Density-matrix conditions for the cinnamyl cation in the Hubbard model

The neutral parent is C₉H₉, with the SMILES [CH2]C=Cc1ccccc1. Its nine carbons, numbered in that order, have one π orbital each, and the nine bonds are 1–2–…–9 and 4–9. The Hamiltonian is H = −t Σ hᵢⱼ + U Σ nᵢ↑nᵢ↓, where hᵢⱼ = Σσ (c†ᵢσ cⱼσ + h.c.) hops along a bond. Here t = 1 and U = 3, so energies are in units of t.

We bound E₀, the lowest energy of this finite lattice model with eight π electrons and any spin, by minimizing ⟨H⟩ under conditions that every two-electron density matrix obeys. The dual solutions are verified in interval arithmetic.

Bounds are rounded outwards (lower ones down, upper ones up). Gaps, gains and their percentages come from the printed numbers.

The Hückel levels are ±2.149, ±1.543, ±1 (twice) and 0, so eight free electrons close a shell below a gap of 1.000. The best determinant found, which breaks spin symmetry with |n↑ − n↓| up to 0.66, gives E₀ ≤ −6.136 and a Lanczos vector of spin 0 over 15,876 determinants gives E₀ ≤ −7.265, a correlation energy of 1.129.

Averaged over spin rotations and the symmetry (5↔9, 6↔8), the one- and two-electron density matrices have 990 distinct entries, which fix ⟨H⟩ and are tied by ⟨Σnᵢ⟩ = 8 and ⟨c†c(Σnᵢ − 8)⟩ = 0. Condition D asks for ⟨A†A⟩ ≥ 0 for every combination A of products cc, which gives blocks of 45 singlet and 36 triplet pairs. Alone, it lets all 28 electron pairs take the ground state of two electrons with the one-body terms divided by 7. That energy is at least −0.5538 for a singlet and −0.5275 for a triplet, so E₀ ≥ 28×(−0.5538) = −15.5064. This puts 6.82 electrons in one orbital.

Q does the same for c†c†, and G for c†c less a constant, with 81 charge and 81 spin operators. T1 and T2 ask for ⟨A†A + AA†⟩ ≥ 0 with A made of ccc or of c†cc, in which three-electron terms cancel. Here their terms lie on at most two atoms or on one of the 10 connected triples. Symmetry splits the blocks further.

conditions | largest block | seconds | E₀ ≥ | gap/correlation energy
DQ | 31 | 1.5 | −9.011 | 155%
DG | 53 | 3.0 | −7.621 | 32%
DQG | 53 | 3.4 | −7.541 | 24%
DQG + T1 | 58 | 4.4 | −7.465 | 18%
DQG + T2 terms within a bond | 53 | 3.8 | −7.541 | 24%
DQG + T2 terms on any two atoms | 145 | 6.3 | −7.443 | 16%
DQG + T1 + T2 | 181 | 11 | −7.362 | 8.6%

The optima found violate the missing conditions by these lowest eigenvalues, for A with a unit vector of coefficients over distinct products of spin orbitals.

optimum | Q (singlet, triplet) | G (charge, spin) | T1 (spin ½, 3/2) | T2 (spin ½, 3/2)
D | −2.8, −2.8 | −5.9, −20 | −2.3, −1.6 | −11, −10
DQ | imposed | −0.36, −0.37 | −0.10, −0.046 | −0.42, −0.36
DG | −0.082, −0.0027 | imposed | −0.039, −0.0095 | −0.045, −0.019
DQG | imposed | imposed | −0.019, −0.0094 | −0.026, −0.017
DQG + T1 | imposed | imposed | imposed | −0.018, −0.015

A most violated T2 operator at the DQG optimum has 16%, 73% and 11% of its weight on one, two and three atoms. Of the 0.179 that T1 and T2 gain together, T1 alone brings 42% and T2 within bonds 0%. Taking one block out of DQG lowers its unrounded bound by 0.270 for G's spin block, 0.193 for D's singlets, 0.097 for G's charge block, 0.080 for Q's singlets and 0.031 for D's triplets, and by under 0.001 for Q's triplets. Some of the uncertified optimal moments compare with the symmetry-averaged trial state's as follows.

moment | DQ | DQG | all five | trial state
⟨n₁⟩ | 0.850 | 0.858 | 0.859 | 0.851
⟨n₂⟩ | 0.898 | 0.898 | 0.904 | 0.902
⟨n₃⟩ | 0.805 | 0.790 | 0.777 | 0.750
⟨n₄⟩ | 0.909 | 0.907 | 0.902 | 0.905
⟨n₅⟩ | 0.898 | 0.899 | 0.899 | 0.902
⟨n₁↑n₁↓⟩ | 0.024 | 0.051 | 0.060 | 0.062
⟨n₂↑n₂↓⟩ | 0.045 | 0.098 | 0.108 | 0.111
⟨n₃↑n₃↓⟩ | 0.017 | 0.055 | 0.068 | 0.069
⟨n₄↑n₄↓⟩ | 0.053 | 0.108 | 0.124 | 0.135
⟨n₅↑n₅↓⟩ | 0.040 | 0.084 | 0.098 | 0.108
⟨h₁₂⟩ | 1.461 | 1.341 | 1.368 | 1.400
⟨h₂₃⟩ | 0.986 | 1.023 | 1.008 | 0.989
⟨h₃₄⟩ | 1.111 | 1.056 | 1.103 | 1.126
⟨h₄₅⟩ | 0.911 | 0.933 | 0.942 | 0.930
⟨h₅₆⟩ | 1.244 | 1.190 | 1.228 | 1.261
⟨S₁·S₂⟩ | −0.792 | −0.397 | −0.390 | −0.398
⟨S₂·S₃⟩ | −0.353 | −0.206 | −0.174 | −0.153
⟨S₃·S₄⟩ | −0.443 | −0.201 | −0.207 | −0.201
⟨S₄·S₅⟩ | −0.307 | −0.177 | −0.157 | −0.143
natural occupation 3 | 1.893 | 1.770 | 1.796 | 1.851
natural occupation 4 | 1.813 | 1.749 | 1.788 | 1.826
natural occupation 5 | 0.107 | 0.243 | 0.208 | 0.156
natural occupation 6 | 0.100 | 0.141 | 0.128 | 0.128

As U varies, the first three rungs give these lower bounds.

U | best determinant | trial spin | E₀ ≤ | DQ | DG | DQG | last gap/correlation energy
−4 | −20.214 | 0 | −21.230 | −112.939 | −21.566 | −21.536 | 30%
1 | −9.571 | 0 | −9.716 | −10.143 | −9.753 | −9.744 | 19%
2 | −7.769 | 0 | −8.349 | −9.455 | −8.505 | −8.468 | 21%
4 | −5.057 | 0 | −6.427 | −8.704 | −7.022 | −6.896 | 34%
8 | −3.254 | 0 | −4.600 | −8.067 | −5.943 | −5.682 | 80%
16 | −2.487 | 0 | −3.415 | −7.640 | −5.387 | −5.005 | 171%